Searching for the best lower bound from a fixed number of operators: two Ga–H σ bonds and one empty orbital of gallane with its Ga–H4 bond stretched to 2.15 Å

Gallane (GaH₃, SMILES [GaH3]), with its Ga–H4 bond stretched from 1.57 to 2.15 Å. Bond lengths in Å: Ga–H3 1.57. We keep 4 electrons in 5 localized RHF/def2-SVP orbitals, and freeze the other 30. Filled in the mean field: 1 = σ(Ga–H3), 2 = σ(Ga–H4). Empty: 3 = p(Ga), 4 = σ*(Ga–H4), 5 = σ*(Ga–H3).

Let a_p and b_p remove an up and a down electron from orbital p, and E_pq = a_p†a_q + b_p†b_q. Then H = Σ h_pq E_pq + ½ Σ (pq|rs) (E_pq E_rs − δ_qr E_ps) is defined by these rounded integrals, with h_pq = h_qp and (pq|rs) = (qp|rs) = (rs|pq). Any others are set to zero. That can drop small repulsion integrals, apart from their mean field, which we add to h. With that and the rounding, this H is only a model of the active space. Energies are in millihartree.
h11 = −1472, h22 = −1267, h33 = −974, h44 = −965, h55 = −881, h12 = −48, h14 = −33, h15 = 48, h24 = 1, h25 = −47, h45 = −101
(11|11) = 540, (11|22) = 210, (11|33) = 283, (11|44) = 246, (11|55) = 462, (22|22) = 455, (22|33) = 245, (22|44) = 404, (22|55) = 228, (33|33) = 317, (33|44) = 264, (33|55) = 282, (44|44) = 392, (44|55) = 255, (55|55) = 432
(12|12) = 5, (13|13) = 22, (14|14) = 15, (15|15) = 110, (23|23) = 15, (24|24) = 113, (25|25) = 13, (34|34) = 18, (35|35) = 21, (45|45) = 17
(11|12) = −5, (11|14) = −16, (11|15) = −97, (11|24) = 44, (11|25) = 37, (11|45) = 17, (22|12) = 5, (22|14) = 30, (22|15) = 26, (22|24) = −81, (22|25) = −13, (22|45) = 21, (33|12) = 10, (33|14) = 6, (33|15) = 28, (33|24) = 43, (33|25) = 9, (33|45) = 2, (44|12) = 5, (44|14) = 21, (44|15) = 27, (44|24) = −58, (44|25) = −6, (44|45) = 14, (55|12) = −2, (55|14) = −9, (55|15) = −84, (55|24) = 41, (55|25) = 28, (55|45) = 12
(12|14) = 6, (12|15) = 14, (12|24) = 10, (12|25) = 3, (12|45) = 4, (13|23) = 10, (13|34) = 8, (13|35) = 19, (14|15) = 13, (14|24) = −4, (14|25) = 3, (14|45) = 11, (15|24) = 6, (15|25) = −8, (15|45) = −4, (23|34) = 15, (23|35) = 8, (24|25) = 14, (24|45) = −6, (25|45) = 10, (34|35) = 6

E₀ is the lowest energy of this finite-basis H for 4 electrons with total spin 0. ⟨H⟩ is linear in the moments γ_pq = ⟨E_pq⟩ and Γ(pq|rs) = ⟨E_pq E_rs⟩ − δ_qr γ_ps, the spin-free one- and two-electron reduced density matrices (RDMs). As H is real, we can take the state to be real, with γ_pq = γ_qp and Γ(pq|rs) = Γ(rs|pq) = Γ(qp|sr). Minimizing ⟨H⟩ over all values of the moments that meet a chosen set of necessary conditions is a semidefinite program, and gives a lower bound (the variational 2-RDM method, or bootstrap).

Our operators are the excitations E_pq, the triplet excitations M_pq = √6 b_p†a_q, the singlet pairs S_pq = b_q a_p + b_p a_q, the triplet pairs T_pq = √6 a_q a_p, the hole pairs S† and T†, and c_p = √2 a_p and c†. The square roots only clear fractions. Averaging a state over all directions of its spin leaves γ and Γ unchanged, so we always do so, for trial states too. Then γ and Γ determine the averages of our operators' products. Normal ordering gives
⟨E_pq†E_rs⟩ = δ_pr γ_qs + Γ(qp|rs)
⟨M_pq†M_rs⟩ = 3δ_pr γ_qs − Γ(qp|rs) − 2Γ(qs|rp)
⟨S_pq†S_rs⟩ = Γ(pr|qs) + Γ(ps|qr)
⟨T_pq†T_rs⟩ = Γ(pr|qs) − Γ(ps|qr)
For holes, add 2δ_pq w_rs + 2δ_rs w_pq − δ_ps w_rq − δ_rq w_ps to each Γ(pq|rs), where w = δ − γ.

The N-representability conditions that we impose are:
- Sum rules, two for the number of electrons and one for the total spin: Σ γ_pp = 4, Σ_r Γ(pq|rr) = 3γ_pq and Σ_r Γ(pr|rq) = 0.
- Box bounds: 0 ≤ γ_pp ≤ 2, 0 ≤ Γ(pp|qq) ≤ 4, and any other γ is within ±1 and Γ within ±2.
- ⟨A†A⟩ ≥ 0 for each single operator A above.
- The square O†O has ⟨O†O⟩ ≥ 0 for every real combination O of the operators in a chosen basis, so that their moment matrix ⟨A†B⟩ is positive semidefinite. It has a block for each type of operator, and the constant 1 counts as type E. Complete blocks give the P (S, T), Q (S†, T†) and G (E, M) conditions.

This H is small enough to diagonalize, so we do that first. To make a trial state, we take the main kets of the exact lowest state, and optimize and round their amplitudes. This trial state, which we don't normalize, gives an upper bound. In its kets, pq creates the singlet pair a_p†b_q† + a_q†b_p†, and pp creates a_p†b_p†.
ψ = 200|11 22⟩ − 34|11 44⟩ − 20|22 55⟩ − 5|11 45⟩ − 4|22 33⟩ − 3|11 33⟩ + 3|12 33⟩ − 3|12 44⟩ − 3|22 45⟩ + 3|44 55⟩ − 2|11 55⟩ − 2|12 55⟩ − 2|22 44⟩
Its energy is U ≈ −3685.657, and its correlation energy, counted from its first ket, is 33. The orbitals hold 1.98, 1.94, 0.00, 0.06 and 0.02 electrons. By the gap we mean U minus the lower bound, and by a gain or loss a rise or fall of the lower bound. We also solve with complete blocks beforehand, and use that bound and E₀ to judge our progress and decide when to stop.

We start with the operators that come nearest to annihilating ψ, those whose ⟨A†A⟩ in ψ is under 0.1 times its average over all states with this number and spin:
Block E: all but the constant, E11, E22, E31, E32, E41, E42, E51 and E52
Block M: all but M21, M24, M31, M32, M34, M41, M42, M51, M52 and M54
Block S: all but S11, S12, S14, S22 and S44
Block S†: all but S33†, S34†, S35†, S44†, S45† and S55†
Block T: all but T12 and T14
Block T†: all but T34†, T35† and T45†
Block c: c3, c4, c5
Block c†: c1†, c2†
The bound is then −4467.

We may add 8 operators, and want the smallest gap. We first choose them greedily. At each step we look for single operators or small groups that would rule out the current minimizer, and shortlist them, mainly by cheap estimates that use ψ. We try each candidate by solving again, and keep the one that raises the bound most per operator. Those that we show or work through are picked afterwards: the winner, and a sample that favours large gains and violations. Choices are made before rounding, and ties or very near ties are broken arbitrarily. Gains, losses and computed bounds follow from the rounded gaps, so a very small gain or loss shows as zero. Moments, matrix entries, weights and other diagnostics are each rounded from unrounded values, so they can disagree in the last digits, or show as zero when small. Numbers are computed in floating point unless they are called proved. Proved bounds are rounded outwards, and the windows between them come from the printed numbers, as do percentages. By the minimizer we mean the optimal moments, taken near their analytic centre if they aren't unique.

In tables, O combines the new operators, and perhaps some already in the basis, so that its square has a negative average at the minimizer.

Steps 1 and 2, showing only what we keep:
step | gap | add | O | ⟨O†O⟩ | in ψ | gain
1 | 781 | E51 | E14 + E15 + E51 | −6.0 | 1.6 | 299
2 | 482 | E42 | E14 − E24 − E42 | −6.0 | 1.3 | 242

The dual solution is a certificate: it writes ⟨H⟩ as the bound plus nonnegative terms, such as weighted squares. A term's slack is its value in ψ, so the slacks add up to the gap and show where the bound, or ψ, falls short. In a tight certificate, an operator's square can therefore have a large weight only if the operator nearly annihilates ψ. A certificate's split into squares isn't unique, so squares that we quote in different places can come from different splits.

Step 3. The gap is 240.3. We try 32 candidates, and show 10.
Slack in each block or other part of the certificate, leaving out any that rounds to zero: box bounds 180, E 45, M 3, S 2, S† 8, T 1, T† 1.
Terms with most slack, taking at most one from each block: 22(2 + Γ(13|13)) has 43; 20(2 + Γ(13|23)) has 39; 15(2 + Γ(14|14)) has 30.
(a) The minimizer has Γ(13|23) = −2 (−0.03 in ψ; coefficient 20 in ⟨H⟩, counting every term with this moment), γ11 = 1.77, γ33 = 0.09, Γ(11|33) = 0.03, Γ(13|31) = −0.02, Γ(22|33) = 0.06 and Γ(23|32) = 0.03. For O = M23 − 0.7 M31,
⟨O†O⟩ = [3γ33 − 2Γ(22|33) − Γ(23|32)] + 0.49[3γ11 − 2Γ(11|33) − Γ(13|31)] + 4.2Γ(13|23) = 0.12 + 2.58 − 8.40 = −5.70, against 2.8 in ψ.
Adding M31 would constrain Γ(13|13) and Γ(13|23), whose box-bound terms have slack 43 + 39 = 82. It gains 74.3.
(b) The minimizer has Γ(23|23) = −2 (−0.03 in ψ; coefficient 15 in ⟨H⟩), Γ(13|13) = −2 (−0.04 in ψ; coefficient 22 in ⟨H⟩), γ22 = 1.76, Γ(11|11) = 1.61, Γ(12|12) = −0.02, Γ(22|22) = 1.54 and Γ(33|33) = 0.04. For O = S11† + S22† + S33†,
⟨O†O⟩ = [4 − 4γ11 + 2Γ(11|11)] + [4 − 4γ22 + 2Γ(22|22)] + [4 − 4γ33 + 2Γ(33|33)] + 4Γ(12|12) + 4Γ(13|13) + 4Γ(23|23) = 0.14 + 0.04 + 3.72 − 0.08 − 8.00 − 8.00 = −12.18, against 3.9 in ψ.
Adding S33† would constrain Γ(13|13), Γ(13|23) and Γ(23|23), whose box-bound terms have slack 43 + 39 + 30 = 112. It gains 103.9.
(c) For O = E13 + 0.7 E31,
⟨O†O⟩ = [γ33 + Γ(13|31)] + 0.49[γ11 + Γ(13|31)] + 1.4Γ(13|13) = 0.07 + 0.86 − 2.80 = −1.87, against 0.92 in ψ.
Adding E31 would constrain Γ(13|13) and Γ(13|23), whose box-bound terms have slack 43 + 39 = 82. It gains 75.3.
Gains from other candidates: E22 → 9.0; E32 → 65.6; E52 → 45.5; M32 → 61.5; S12 → 49.5; S22 → 57.5; T45† → 9.3.
We keep S33†, which puts a singlet pair into p(Ga). The new certificate has S33† in the square of S11† + 0.91 S12† + 0.68 S22† + 0.32 S33† + …, with weight 17, and its cross terms with S33† supply all of the coefficient 22 of Γ(13|13) in ⟨H⟩.

Step 4. The gap is 136.4. We try 30 candidates, and show 10.
Terms with most slack: 15(2 + Γ(14|14)) has 30; 13(2 + Γ(25|25)) has 26; the square of E15 + 0.42 E51 + 0.26 E14 − 0.21 E25 + … with weight 126 has 26.
The off-diagonal moments that lower the minimizer's energy most, relative to ψ, are Γ(11|24) = −0.88 (0.00 in ψ; coefficient 88 in ⟨H⟩), Γ(15|15) = −0.67 (−0.20 in ψ; coefficient 110 in ⟨H⟩), Γ(24|24) = −0.62 (−0.33 in ψ; coefficient 113 in ⟨H⟩) and Γ(14|14) = −2 (−0.02 in ψ; coefficient 15 in ⟨H⟩).
The minimizer has Γ(14|14) = −2 (−0.02 in ψ; coefficient 15 in ⟨H⟩), γ11 = 1.75, γ44 = 0.20 and Γ(14|41) = −0.07. For O = E14 + 0.7 E41,
⟨O†O⟩ = [γ44 + Γ(14|41)] + 0.49[γ11 + Γ(14|41)] + 1.4Γ(14|14) = 0.13 + 0.82 − 2.80 = −1.85, against 0.92 in ψ.
Adding E41 would constrain Γ(14|14) and Γ(14|25), whose box-bound terms have slack 30 + 12 = 42. It gains 44.0.
Other candidates:
add | O | ⟨O†O⟩ | in ψ | gain
E22 | E24 + 0.4 E42 + 0.3 E22 | −0.26 | 0.45 | 9.2
E31 | E23 + 0.9 E35 + 0.8 E13 + 0.8 E53 + 0.4 E31 | −0.23 | 0.30 | 4.6
E52 | E14 + 0.7 E52 | −1.8 | 0.94 | 47.0
M41 | M14 − 0.7 M41 | −5.9 | 2.7 | 40.5
M52 | M25 − 0.7 M52 | −6.0 | 2.7 | 33.6
S11 | S55 + 0.4 S11 | −0.46 | 0.36 | 26.5
S22 | S55 + 0.7 S22 | −4.0 | 1.9 | 29.4
S44 | S44 − 0.7 S24 + 0.7 S33 | −0.35 | 0.13 | 3.9
S44† | S11† + 0.7 S44† | −3.9 | 1.9 | 58.8
We keep S44†, which puts a singlet pair into σ*(Ga–H4). To see why S22† and S44† go together, note that S22†|11 44⟩ = S44†|11 22⟩. These kets have amplitudes −34 and 200 in ψ, so they cancel in S22† + 0.17 S44†. Its square averages to 0.0062 in ψ, against 0.12 for S22† alone. The new certificate has S44† in the square of S22† − 0.5 S24† + 0.22 S44† + 0.21 S11† + …, with weight 82, and its cross terms with S44† supply all of the coefficient 15 of Γ(14|14) in ⟨H⟩.

Steps 5 to 8, showing only what we keep:
step | gap | add | O | ⟨O†O⟩ | in ψ | gain
5 | 77.6 | S55† | S22† + 0.7 S55† | −3.6 | 2.0 | 40.5
6 | 37.1 | S45† | S12† + 0.7 S45† | −1.9 | 0.94 | 20.1
7 | 16.99 | S11 | S55 + 0.2 S11 | −0.081 | 0.041 | 5.97
8 | 11.02 | T14 | T15 + 0.8 T24 − 0.5 T14 | −0.051 | 0.016 | 1.75

With 8 operators added, the bound is −3694.93 and the gap is 9.27.

Later choices can make earlier ones redundant, so we next try swaps. We take out each of the added operators in turn, try up to 20 likely others in its place, and list the best of them. For up to seven rounds we make the best swap, unless it gains very little. After the first round, a table may show only the best swap and a random sample of the others.

Swap 1. The gap is 9.27.
Slack by part: E 3.2, M 1.3, S 1.2, S† 3.4, T 0.2.
Terms with most slack: the square of S12† + 0.78 S22† + 0.75 S11† + 0.15 S45† + … with weight 34 has 2.2; the square of E24 − 0.24 E44 + 0.22 E33 + 0.22 E42 + … with weight 137 has 1.9.
take out | gap without it | put in | gap then
E42 | 18.04 | S22 | 14.24
E51 | 10.17 | S22 | 8.87
S11 | 14.68 | E22 | 12.73
S33† | 78.5 | E32 | 13.39
S44† | 53.9 | S44 | 25.41
S45† | 26.23 | E52 | 12.33
S55† | 44.3 | S22 | 17.90
T14 | 11.02 | S22 | 9.92
Without E51, the minimizer has Γ(22|24) = 0.161 (0.00 in ψ; coefficient −162 in ⟨H⟩), Γ(22|22) = 1.87, Γ(22|44) = 0.002 and Γ(24|42) = −0.001. For O = S24 − 0.1 S22,
⟨O†O⟩ = [Γ(22|44) + Γ(24|42)] + 0.02Γ(22|22) − 0.4Γ(22|24) = 0.001 + 0.037 − 0.064 = −0.026, against 0.040 in ψ.
We swap E51 for S22.

Swap 2. The gap is 8.87.
take out | gap without it | put in | gap then
E42 | 26.65 | E51 | 14.24
S11 | 19.10 | S44 | 12.25
S22 | 10.17 | E22 | 9.00
S44† | 53.8 | S44 | 14.77
S45† | 25.15 | S12 | 10.95
T14 | 10.55 | S44 | 6.45
Without T14, the minimizer has Γ(34|34) = −0.038 (0.00 in ψ; coefficient 18 in ⟨H⟩), Γ(44|44) = 0.032 (0.057 in ψ), Γ(24|24) = −0.37 (−0.33 in ψ; coefficient 113 in ⟨H⟩), Γ(22|22) = 1.89, Γ(23|23) = −0.04 and Γ(33|33) = 0.02. For O = S44 + 0.6 S33 + 0.2 S22,
⟨O†O⟩ = 2Γ(44|44) + 0.72Γ(33|33) + 0.08Γ(22|22) + 2.4Γ(34|34) + 0.8Γ(24|24) + 0.48Γ(23|23) = 0.064 + 0.014 + 0.151 − 0.091 − 0.296 − 0.019 = −0.177, against 0.004 in ψ.
We swap T14 for S44.

Swap 3. The gap is 6.45.
Terms with most slack: the square of S12† + 0.42 S22† + 0.2 S11† + 0.16 S15† + … with weight 63 has 1.8; the square of E24 − 0.72 E45 − 0.56 E12 − 0.3 E25 + … with weight 29 has 0.8; the square of T24† + 0.74 T15† + 0.56 T25† + 0.48 T14† + … with weight 17 has 0.6.
Off the diagonal, the energy is lowered most by γ25 = 0.06 (0.00 in ψ; coefficient −94 in ⟨H⟩), Γ(22|24) = 0.021 (0.000 in ψ; coefficient −162 in ⟨H⟩), Γ(14|22) = −0.05 (0.00 in ψ; coefficient 60 in ⟨H⟩) and Γ(15|15) = −0.223 (−0.197 in ψ; coefficient 110 in ⟨H⟩).
take out | gap without it | put in | gap then
E42 | 18.21 | E51 | 6.51
S11 | 12.92 | E51 | 8.69
S44 | 10.55 | T14 | 8.87
S33† | 47.1 | S12 | 6.31
S55† | 44.4 | S12 | 9.92
Without S33†, the minimizer has Γ(13|23) = −2 (−0.03 in ψ; coefficient 20 in ⟨H⟩), Γ(11|22) = 3.80, Γ(12|21) = −1.89 and Γ(33|33) = 0.03. For O = S33 + 0.8 S12,
⟨O†O⟩ = 2Γ(33|33) + 0.64[Γ(11|22) + Γ(12|21)] + 3.2Γ(13|23) = 0.06 + 1.22 − 6.40 = −5.12, against 1.1 in ψ.
We swap S33† for S12.

Swap 4. The gap is 6.31.
Slack by part: E 1.6, M 0.7, S 2.3, S† 1.1, T 0.5, T† 0.1.
take out | gap without it | put in | gap then
E42 | 17.92 | E51 | 6.59
S11 | 56.6 | S33† | 11.82
S22 | 40.8 | S33† | 10.24
S44 | 11.35 | T14 | 9.36
S45† | 7.46 | T14 | 5.80
Without S45†, the minimizer has Γ(11|45) = 0.048 (0.017 in ψ; coefficient 34 in ⟨H⟩), Γ(14|51) = −0.024 (−0.009 in ψ; coefficient 26 in ⟨H⟩), Γ(11|44) = 0.10, Γ(11|55) = 0.002, Γ(14|41) = −0.05 and Γ(15|51) = −0.002. For O = T15 − 0.4 T14,
⟨O†O⟩ = [Γ(11|55) − Γ(15|51)] + 0.16[Γ(11|44) − Γ(14|41)] − 0.8[Γ(11|45) − Γ(14|51)] = 0.004 + 0.024 − 0.058 = −0.030, against 0.011 in ψ.
We swap S45† for T14.

Swap 5. The gap is 5.80.
take out | gap without it | put in | gap then
E42 | 18.04 | E51 | 5.91
S11 | 109.0 | M51 | 55.3
S12 | 58.3 | S33† | 19.63
S22 | 42.9 | S33† | 13.29
S44 | 11.66 | S45† | 9.36
S44† | 13.29 | E11 | 11.64
S55† | 11.11 | M51 | 9.73
T14 | 7.46 | S45† | 6.31
These swaps would gain very little, if anything, so we stop.

A greedy search favours the blocks that it has already opened. So for each block that lacks more than 5 operators at the start, we also try filling it first, and using the others only once it stops gaining. In both stages we undo any last steps that gain little per operator. These are the operators picked, with the gap after each:
Block E first: E51 → 482; E42 → 240.3; E31 → 165.0; E52 → 119.1; E41 → 86.5; E32 → 57.3; E11 and E22 → 33.6.
Block M first: M51 → 497; M42 → 406; M24 → 223.9; M31 → 148.9; M41 → 103.1; M52 → 72.1; M32 → 42.8; M21 → 37.5.
Block S† first: S55† → 522; S44† → 285.4; S45† → 153.5; S33† → 43.0; E42 → 22.04; S11 → 11.79; S22 and S44 → 6.45.
We also try a beam search, with a tighter shortlist. It extends each basis by only its most promising candidates, and keeps the best four such bases of each size, counting those with equal gaps as one. It picks these, with the gap after each: S11 → 484; S44† → 243.0; S22 → 134.5; S12 → 39.6; E42 → 21.15; S44 → 13.07; S55† → 7.46; T14 → 5.80.

We can also work downwards, by completing blocks and then repeatedly dropping the new operators that the certificate needs least, until few enough are left:
blocks completed | new operators | gap with them all | left after pruning | gap
all | 40 | 1.369 | E51, S11, S12, S22, S44, S44†, S55†, T14 | 5.91
We also try completing block E or block M, but even that doesn't beat the greedy choice, so we don't prune them.

The best choice that we kept is E42, S11, S12, S22, S44, S44†, S55† and T14, with a gap of 5.80 against the greedy 9.27. It has 5 operators in common with the greedy choice.

Completing every block, which gives all of P, Q and G, would leave a gap of 1.369. Adding the T1 and T2 conditions as well, ⟨O†O + OO†⟩ ≥ 0 for every cubic O, would leave 0.343.

The sum-of-squares certificate for the conditions that we chose, rounded to rational numbers and verified in exact arithmetic, proves E₀ ≥ −3691.46. These are some of its main squares:
weight | operator | slack
155 | S55 − 0.36 S15 + 0.21 S45 + 0.12 S11 + … | 0.3
84 | S44 − 0.44 S24 + 0.19 S22 + 0.1 S45 + … | 0.2
79 | S11† − 0.67 S15† − 0.28 S14† − 0.14 S12† + … | 0.5
59 | S24† − 0.85 S22† + 0.38 S25† + 0.27 S15† + … | 0.6
32 | E24 + 0.48 E15 + 0.35 E45 − 0.2 E33 + … | 0.3
16 | S15† + 0.83 S22† + 0.33 S12† + 0.22 S25† + … | 0.1
Note that S55|22 55⟩ = S11|11 22⟩. These kets have amplitudes −20 and 200 in ψ, so they cancel in S55 + 0.1 S11. Its square averages to 0.0012 in ψ, against 0.040 for S55 alone.
Note that S44|11 44⟩ = S22|11 22⟩. These kets have amplitudes −34 and 200 in ψ, so they cancel in S44 + 0.17 S22. Its square averages to 0.0022 in ψ, against 0.11 for S44 alone.
Since S11† puts an electron into the nearly full σ(Ga–H3), it nearly annihilates ψ, and its square averages to only 0.043 there.

With the trial state, we have proved −3691.46 ≤ E₀ ≤ −3685.65, a window of 5.81, or 18% of ψ's correlation energy. Our earlier diagonalization gave E₀ ≈ −3686.00, so the lower bound is off by 5.46 and the upper by 0.35.